A particle in a wavy disc with the harmonics 1, 3 and 4

A hard wall follows (ρ cos t, ρ sin t), with ρ = 1 + 0.15 cos t − 0.05 cos 3t − 0.05 cos 4t. Bound the lowest eigenvalue λ of the continuum −∇² inside.

Bounds, including those on the sums u and v, are rounded outwards (lower ones down, upper ones up). Percentages come from the printed bounds.

The area is 1.01375π, so Faber–Krahn gives λ ≥ 5.704. In polar coordinates, these two sums solve −∇²ψ = k²ψ exactly, for k = 2.4 and 2.43:

u = J₀(2.4r) + 0.35 J₁(2.4r) cos θ + 0.04 J₂(2.4r) cos 2θ − 0.25 J₃(2.4r) cos 3θ − 0.92 J₄(2.4r) cos 4θ + J₅(2.4r) cos 5θ − 1.5 J₆(2.4r) cos 6θ − 10 J₇(2.4r) cos 7θ
v = J₀(2.43r) + 0.35 J₁(2.43r) cos θ + 0.04 J₂(2.43r) cos 2θ − 0.25 J₃(2.43r) cos 3θ − 0.88 J₄(2.43r) cos 4θ + 0.94 J₅(2.43r) cos 5θ − 1.4 J₆(2.43r) cos 6θ − 9.6 J₇(2.43r) cos 7θ

Along the part of the wall that symmetry doesn't repeat, with each term rounded to three decimals and left out if that gives zero:

t | r | u on the wall | v on the wall
0° | 1.050 | −0.058 + 0.172 + 0.018 − 0.055 − 0.070 + 0.020 − 0.007 − 0.008 = 0.012 | −0.074 + 0.169 + 0.018 − 0.057 − 0.069 + 0.020 − 0.007 − 0.009 = −0.009
15° | 1.085 | −0.098 + 0.159 + 0.016 − 0.042 − 0.039 + 0.006 + 0.003 = 0.005 | −0.113 + 0.156 + 0.016 − 0.043 − 0.039 + 0.006 + 0.003 = −0.014
30° | 1.155 | −0.173 + 0.127 + 0.010 + 0.048 − 0.027 + 0.011 + 0.013 = 0.009 | −0.188 + 0.124 + 0.010 + 0.047 − 0.026 + 0.011 + 0.014 = −0.008
45° | 1.191 | −0.209 + 0.096 + 0.050 + 0.105 − 0.025 − 0.013 = 0.004 | −0.222 + 0.093 + 0.051 + 0.104 − 0.025 − 0.014 = −0.013
60° | 1.150 | −0.168 + 0.074 − 0.009 + 0.066 + 0.047 + 0.015 − 0.011 − 0.007 = 0.007 | −0.183 + 0.072 − 0.010 + 0.068 + 0.047 + 0.015 − 0.011 − 0.008 = −0.010
75° | 1.049 | −0.057 + 0.045 − 0.016 + 0.039 − 0.035 + 0.019 + 0.008 = 0.003 | −0.073 + 0.044 − 0.016 + 0.040 − 0.035 + 0.019 + 0.008 = −0.013
90° | 0.950 | 0.066 − 0.016 − 0.050 + 0.004 = 0.004 | 0.051 − 0.017 − 0.050 + 0.004 = −0.012
105° | 0.901 | 0.132 − 0.051 − 0.013 − 0.028 − 0.021 − 0.010 − 0.003 = 0.006 | 0.116 − 0.051 − 0.014 − 0.028 − 0.021 − 0.010 − 0.003 = −0.011
120° | 0.900 | 0.133 − 0.098 − 0.008 − 0.039 + 0.021 − 0.005 − 0.003 + 0.001 = 0.002 | 0.118 − 0.098 − 0.008 − 0.040 + 0.021 − 0.005 − 0.003 + 0.002 = −0.013
135° | 0.909 | 0.121 − 0.138 − 0.028 + 0.042 + 0.007 + 0.002 = 0.006 | 0.106 − 0.137 − 0.029 + 0.042 + 0.007 + 0.002 = −0.009
150° | 0.895 | 0.139 − 0.171 + 0.008 + 0.020 + 0.008 + 0.003 − 0.002 = 0.005 | 0.124 − 0.170 + 0.008 + 0.020 + 0.008 + 0.003 − 0.003 = −0.010
165° | 0.865 | 0.180 − 0.193 + 0.013 + 0.025 − 0.018 − 0.002 − 0.001 = 0.004 | 0.165 − 0.192 + 0.013 + 0.026 − 0.018 − 0.002 − 0.001 = −0.009
180° | 0.850 | 0.201 − 0.201 + 0.014 + 0.034 − 0.034 − 0.008 − 0.002 + 0.002 = 0.006 | 0.186 − 0.200 + 0.015 + 0.035 − 0.034 − 0.008 − 0.002 + 0.002 = −0.006

A fine grid with a bound on the second derivative proves u ≥ 0.0014 and v ≤ −0.0053 on the whole wall. As v(0) = 1, a nodal domain of v lies inside, so λ ≤ 2.43² = 5.9049. If u were negative somewhere inside, that nodal domain would have the level 2.4², and so by Faber–Krahn an area of at least 1.004π. For r ≤ 0.15, |Jₘ(x)| ≤ (x/2)ᵐ/m! gives u ≥ J₀(0.36) − 0.064 > 0. The remaining area 0.99125π is too small. So u is positive, and by Barta λ ≥ 2.4² = 5.76. Linear programs for the coefficients, which must leave a margin for the gaps in the grid, give:

highest order | lower | upper | gap/upper | time
0 | 4.07 | 8.01 | 49% | 0.1 s
1 | 5.04 | 6.65 | 24% | 0.3 s
2 | 5.04 | 6.55 | 23% | 0.3 s
4 | 5.65 | 5.97 | 5.4% | 0.4 s
7 | 5.784 | 5.837 | 0.91% | 0.5 s
11 | 5.804 | 5.817 | 0.22% | 0.7 s
17 | 5.8094 | 5.8116 | 0.038% | 1.1 s

The best lower bound, 5.8094, beats Faber–Krahn by 1.8%.